A bulk exciton with Rashba coupling in both bands

In effective atomic units, H = ½p² + ½(σ_xp_y − σ_yp_x) + 0.4(τ_xp_y − τ_yp_x) − 1/r describes the relative motion at zero total momentum, with Pauli matrices σ and τ for the two carriers and no exchange. Enclose E, the lowest level with J_z = L_z + (σ_z + τ_z)/2 = 2 and odd parity in z, in the 3D continuum.

Bounds are rounded outwards (lower ones down, upper ones up), and each ε up to which W ≥ 0 is proved is rounded down. Gaps and percentages come from the printed numbers.

Without the attraction, H₀ has the lowest band ½p² − √((0.9p_y)² + (0.9p_x)²). Its minimum is at |p| = 0.9, where the energy is E₀ = −0.9²/2 = −0.405.

Absorbing the coupling into a matrix gauge field costs at most (0.81 + 0.81)/2, so the diamagnetic inequality in z > 0 gives E ≥ −0.125 − 0.81 = −0.935. Giving 0.135p² to the attraction puts its lowest level in this sector, n = 3, at −(1/18)/0.27. Then the band of H₀ − 0.135p² starts at −0.9²/1.46 = −81/146. Together, E ≥ −0.7606. From above, the trial function r² e^(−λr) with nℓ, m, spin = 3d, 1, ↑↑ has ⟨H⟩ = 0.5λ² − (1/3)λ, and λ = 0.33 gives E ≤ −0.0555.

To prove E ≥ ε, show that H − ε has no negative eigenvalue. For a share t of the kinetic energy, write H − ε = [t(p² + λ²)/2 − 1/r] + W. The bracket is diagonal in the Sturmians, which are Coulomb functions with the common exponent λ and ⟨1/r⟩ = 1. Its entries are tλn − 1, with n = radial nodes + ℓ + 1, so only the first few are negative. If W ≥ 0, then W ≥ WP(PWP)⁻¹PW for any projector P (Aronszajn), and with P on a few Sturmians that leaves a finite matrix. For one function φ, with w = ⟨s, Wφ⟩ on each Sturmian s, the determinant changes sign, so that one negative eigenvalue is lifted, if ⟨φ, Wφ⟩ + Σw²/(tλn − 1) < 0. Sturmians left out of a table have w = 0.

Take t = 0.23, λ = 1.2 and ε = −0.7. Then the band of H₀ − 0.115p² starts at −0.9²/1.54 = −81/154. That is at least ε + tλ²/2 = −0.5344, so W ≥ 0. For the single Sturmian φ with nℓ, m, spin = 3d, 1, ↑↑,
  Wφ = [2.772/r − 0.02 + ½(σ_xp_y − σ_yp_x) + 0.4(τ_xp_y − τ_yp_x)]φ.
The table has each operator's element between s and φ at λ = 1. By scaling, w is their sum with the weights −0.02/1.2 ≈ −0.016667, 0.5 and 0.4, plus 2.772 for s = φ.
s (nℓ, m, spin) | overlap | σ_xp_y − σ_yp_x | τ_xp_y − τ_yp_x | w | tλn − 1 | w²/(tλn − 1)
3d, 1, ↑↑ | 3 | 0 | 0 | 2.722 | −0.172 | −43.08
4d, 1, ↑↑ | −√6/2 | 0 | 0 | 0.02041 | 0.104 | 0.0040
4f, 2, ↑↓ | 0 | 0 | −√6 | −0.9798 | 0.104 | 9.231
4f, 2, ↓↑ | 0 | −√6 | 0 | −1.225 | 0.104 | 14.43
The last column and ⟨φ, Wφ⟩ = 2.722 add up to −17 < 0. That lifts the bracket's only negative entry, so E ≥ −0.7.

Now P takes all Sturmians with n ≤ N. The upper bound is Rayleigh–Ritz's in the same shells, with its own λ, and both are checked in interval arithmetic.
N | functions | λ | t | lower | upper | gap/binding | seconds, given λ
3 | 1 | 1.2 | 0.23 | −0.70 | −0.05 | 4.9 | 0.008
4 | 4 | 1.1 | 0.21 | −0.65 | −0.27 | 2.9 | 0.008
5 | 9 | 1.1 | 0.18 | −0.605 | −0.448 | 1.2 | 0.008
7 | 25 | 1.1 | 0.15 | −0.568 | −0.514 | 0.41 | 0.01
9 | 49 | 1.1 | 0.13 | −0.5462 | −0.5307 | 0.12 | 0.01
12 | 100 | 1.1 | 0.124 | −0.53747 | −0.53578 | 0.013 | 0.03
16 | 196 | 1.1 | 0.12 | −0.536531 | −0.536463 | 5.2e-4 | 0.04
22 | 400 | 1.1 | 0.12 | −0.53649334 | −0.53649300 | 2.6e-6 | 0.2
27 | 625 | 1.1 | 0.12 | −0.5364931677 | −0.5364931644 | 2.5e-8 | 0.5
The binding energy obeys 0.1314931644 ≤ E₀ − E ≤ 0.1314931677, and relative gaps use its lower end. The earlier lower bounds fall short of the best upper one by 303% (diamagnetic inequality), 170% (shared kinetic energy) and 124% (one-function projection).

Perturbation theory from −1/18 adds −0.82 (ℓ = 3) at second order. Its total, −0.876, is below the best lower bound by 258% of the binding energy.

Keeping only the lowest angular momenta, at N = 16 and the same λ, with t searched afresh:
max ℓ | its weight in ψ at N = 27 (uncertified) | lower | upper
2 | 0.1188 | −0.70 | −0.05
3 | 0.2802 | −0.64 | −0.28
4 | 0.2495 | −0.603 | −0.465
5 | 0.1526 | −0.585 | −0.497
6 | 0.0983 | −0.563 | −0.519

At N = 16 and λ = 1.1, a small t leaves more Sturmians with tλn < 1, and a large t makes W ≥ 0 fail sooner:
t | 1/(tλ) | W ≥ 0 is proved up to ε = | lower
0.01 | 90.9 | −0.4152 | none found
0.03 | 30.3 | −0.4357 | none found
0.07 | 13.0 | −0.4779 | −0.53687
0.12 | 7.58 | −0.5329 | −0.536531
0.23 | 3.95 | −0.6652 | −0.666

The best Ritz function's moments (uncertified), with the first trial's in brackets, are ⟨1/r⟩ ≈ 0.210 (0.110), ⟨r⟩ ≈ 5.49 (10.6), ⟨σ_xp_y − σ_yp_x⟩ ≈ −0.959 (0), ⟨τ_xp_y − τ_yp_x⟩ ≈ −0.959 (0), ⟨σ_z⟩ ≈ 0.0311 (1.00) and ⟨σ·τ⟩ ≈ 1.00 (1.00).

Other levels, bounded the same way:
sector | level | lower | upper | level − E ≥ | ≤
J_z = 0, even mirror parity, even in z | 1 | −1.10242 | −1.10239 | −0.56593 | −0.56589
J_z = 0, odd mirror parity, even in z | 1 | −0.50991 | −0.50990 | 0.02658 | 0.02660
J_z = 1, even in z | 1 | −0.96363 | −0.96362 | −0.42714 | −0.42712

Varying a factor on the coupling:
factor | E₀ | binding at least | at most
0.3 | −0.03645 | 0.07895 | 0.07896
0.7 | −0.1985 | 0.11313 | 0.11314
1 | −0.405 | 0.13149 | 0.13150
1.4 | −0.7938 | 0.14948 | 0.14951